Bounds on the spin states of a linear bridge between two t₂g² ions

The cluster has eight orbitals and eight electrons, with model parameters in eV:
- ions A and B: orbitals xz, yz and xy at ε = 1.8, with xy raised by 1; U = 4, J = 0.8
- ligand L: orbitals x and y at ε = −8; U = 4, J = 0.8
Each atom has Σ εᵢnᵢ + U Σ nᵢ↑nᵢ↓, plus Kanamori's (U − 5J/2)nᵢnⱼ − 2J Sᵢ·Sⱼ + J(c†ᵢ↑c†ᵢ↓cⱼ↓cⱼ↑ + h.c.) for each pair of its orbitals. The hopping −t Σσ (c†ᵢσ cⱼσ + h.c.) has t = 0.7 for A(xz)–L(x), A(yz)–L(y), B(xz)–L(x) and B(yz)–L(y).

E(S) is this finite model's lowest energy with total spin S, measured from −5.6 eV, the rounded minimum without hopping. Which spin is lowest, and how much of the Hilbert space does a proof need?

Bounds are rounded outwards (lower ones down, upper ones up, after a tiny safety margin that can shift even round values). Unless stated otherwise, differences and percentages come from the printed numbers, and those marked ≤ are rounded up.

Write n(s) for an atom with n electrons and spin s. The atomic multiplets used below are
- A and B: 1(1/2) at 1.8; 2(1) at 5.2; 2(0) at 6.8; 3(1/2) at 13.119 and 15.681; 4(0) at 22.8 and 24.4
- L: 2(1) at −14.4; 2(0) at −12.8 and −11.2; 3(1/2) at −16; 4(0) at −16

Sort the states of spin S into classes by the multiplet on each atom, merging classes that differ by a symmetry of the bond pattern. If a state's parts have lengths xₖ, then ⟨H⟩ ≥ Σ fₖxₖ² − 2Σ τₖₗxₖxₗ, where fₖ is class k's atomic energy and τₖₗ, for l < k, is the norm of the hopping between two classes. So this comparison matrix's lowest eigenvalue bounds E(S) from below. H also conserves the parity of the electron count in each of {A(xz), L(x), B(xz)}, {A(yz), L(y), B(yz)}, A(xy) and B(xy), so each parity sector can have its own matrix, and E(S) is at least the least of their bounds. Numerically a lowest state lies in (even, even, even, even) for S = 0, 1 and 2. There the matrix has 90 classes for S = 0, 67 classes for S = 1 and 20 classes for S = 2, of which the table lists the main ones.

class | A L B | f | τ to earlier rows, S = 0 | τ to earlier rows, S = 1 | τ to earlier rows, S = 2 | x² at the bound, S = 0 | true weight
1 | 2(1) 4(0) 2(1) | 0 | – | – | – | 0.969 | 0.969
2 | 2(1) 4(0) 2(0) | 1.6 | no such state | – | no such state | – | –
3 | 3(1/2) 4(0) 1(1/2) | 4.519 | – | – | no such state | 0.001 | 0.001
4 | 3(1/2) 4(0) 1(1/2) | 7.081 | – | – | no such state | 0.00003 | 0.00003
5 | 3(1/2) 3(1/2) 2(1) | 7.919 | 1.32 to 1, 0.857 to 3 | 1.32 to 1, 0.934 to 2, 0.857 to 3 | 1.32 to 1 | 0.028 | 0.028
6 | 3(1/2) 3(1/2) 2(0) | 9.519 | 0.700 to 3 | 0.934 to 2, 0.700 to 3 | no such state | 0.00003 | 0.00001
7 | 3(1/2) 3(1/2) 2(1) | 10.481 | 0.463 to 1, 0.857 to 4 | 0.463 to 1, 0.328 to 2, 0.857 to 4 | 0.463 to 1 | 0.002 | 0.002
8 | 3(1/2) 2(1) 3(1/2) | 17.438 | 0.467 to 5, 1.14 to 6 | 0.809 to 5, 0.934 to 6 | 0.934 to 5 | 0.00003 | 0.00002
9 | 3(1/2) 2(0) 3(1/2) | 19.038 | 1.14 to 5, 0.934 to 6 | 1.14 to 5, 0.934 to 6 | no such state | 0.0001 | 0.0001
10 | 4(0) 2(1) 2(1) | 19.2 | 0.958 to 5, 0.0888 to 7 | 0.958 to 5, 0.0888 to 7 | 0.958 to 5, 0.0888 to 7 | 0.00007 | 0.00007
11 | 3(1/2) 2(0) 3(1/2) | 20.638 | 0.809 to 5, 0.661 to 6 | 0.809 to 5, 0.661 to 6 | no such state | 0.00005 | 0.00004
12 | 4(0) 2(0) 2(1) | 20.8 | no such state | 0.958 to 5, 0.0888 to 7 | no such state | – | –
13 | 3(1/2) 2(0) 3(1/2) | 21.6 | 0.284 to 5, 0.232 to 6, 0.809 to 7 | 0.284 to 5, 0.232 to 6, 0.809 to 7 | no such state | 0.00002 | 0.00001
14 | 4(0) 2(0) 2(1) | 22.4 | no such state | 0.328 to 5, 0.934 to 7 | no such state | – | –
the rest | … | … | … | … | … | 0.00008 | 0.00003

With their entries unrounded, the whole matrices' lowest eigenvalues are at least −0.24440, −0.26635 and −0.23758. Next, keep all states below a cut in f. Alone they give an upper bound. Keeping their coupling to the rest, whose own block is replaced by floors from its comparison matrix, gives a lower bound. For S = 0 the cuts keep 1, 9, 58, 180 and 498 of 1764 states. The last row is a verified diagonalization, and the others took 69 s in all.

method | E(0) | E(1) | E(2)
classes by charge alone | ≥ −0.6714 | ≥ −0.6197 | ≥ −0.5345
classes by multiplet | ≥ −0.2449 | ≥ −0.2878 | ≥ −0.2381
classes by multiplet and parity | ≥ −0.2444 | ≥ −0.2664 | ≥ −0.2376
cut at 1 eV | [−0.245, 0.001] | [−0.267, 0.001] | [−0.238, 0.001]
cut at 3 eV | [−0.245, 0.001] | [−0.267, 0.001] | [−0.238, 0.001]
cut at 6 eV | [−0.245, 0.001] | [−0.267, 0.001] | [−0.238, 0.001]
cut at 10 eV | [−0.2441, −0.2186] | [−0.2469, −0.2173] | [−0.2374, −0.2145]
cut at 16 eV | [−0.2436, −0.2383] | [−0.2424, −0.2369] | [−0.2370, −0.2340]
all states | [−0.24354, −0.24353] | [−0.24134, −0.24133] | [−0.23697, −0.23696]

For S = 0 the multiplet bound in the sector shown misses the last row's upper end by 0.00087 eV, or 0.36% of |E(0)|, which measures the gain from hopping. Making the true state's couplings between classes all negative accounts for 33% of the unrounded slack; that part is interference around loops of classes. The ground state is a singlet, as the same diagonalization puts the spins not shown at or above 5.910 eV, and the triplet is 2.19 to 2.21 meV higher. Given its upper bound, the rows down to the cut at 16 eV already exclude the other spins shown. Comparing the bounds by multiplet and parity with each other would wrongly favour S = 1. Successive intervals from S = 0 are in the ratio 1 : 1.99, where a Heisenberg coupling gives 1 : 2 and pure double exchange gives equal ones.

With every hopping scaled, the bound by multiplet and parity and a Lanczos vector give these brackets.

factor | E(0) | E(1) | E(2) | width/|E(0)|
0.25 | [−0.01507, −0.01506] | [−0.01515, −0.01505] | [−0.01505, −0.01503] | ≤0.07%
0.5 | [−0.06044, −0.06038] | [−0.0618, −0.0602] | [−0.06001, −0.05996] | 0.099%
1.5 | [−0.5614, −0.5550] | [−0.673, −0.544] | [−0.5260, −0.5230] | 1.2%
2 | [−1.038, −1.003] | [−1.440, −0.969] | [−0.9154, −0.9067] | 3.5%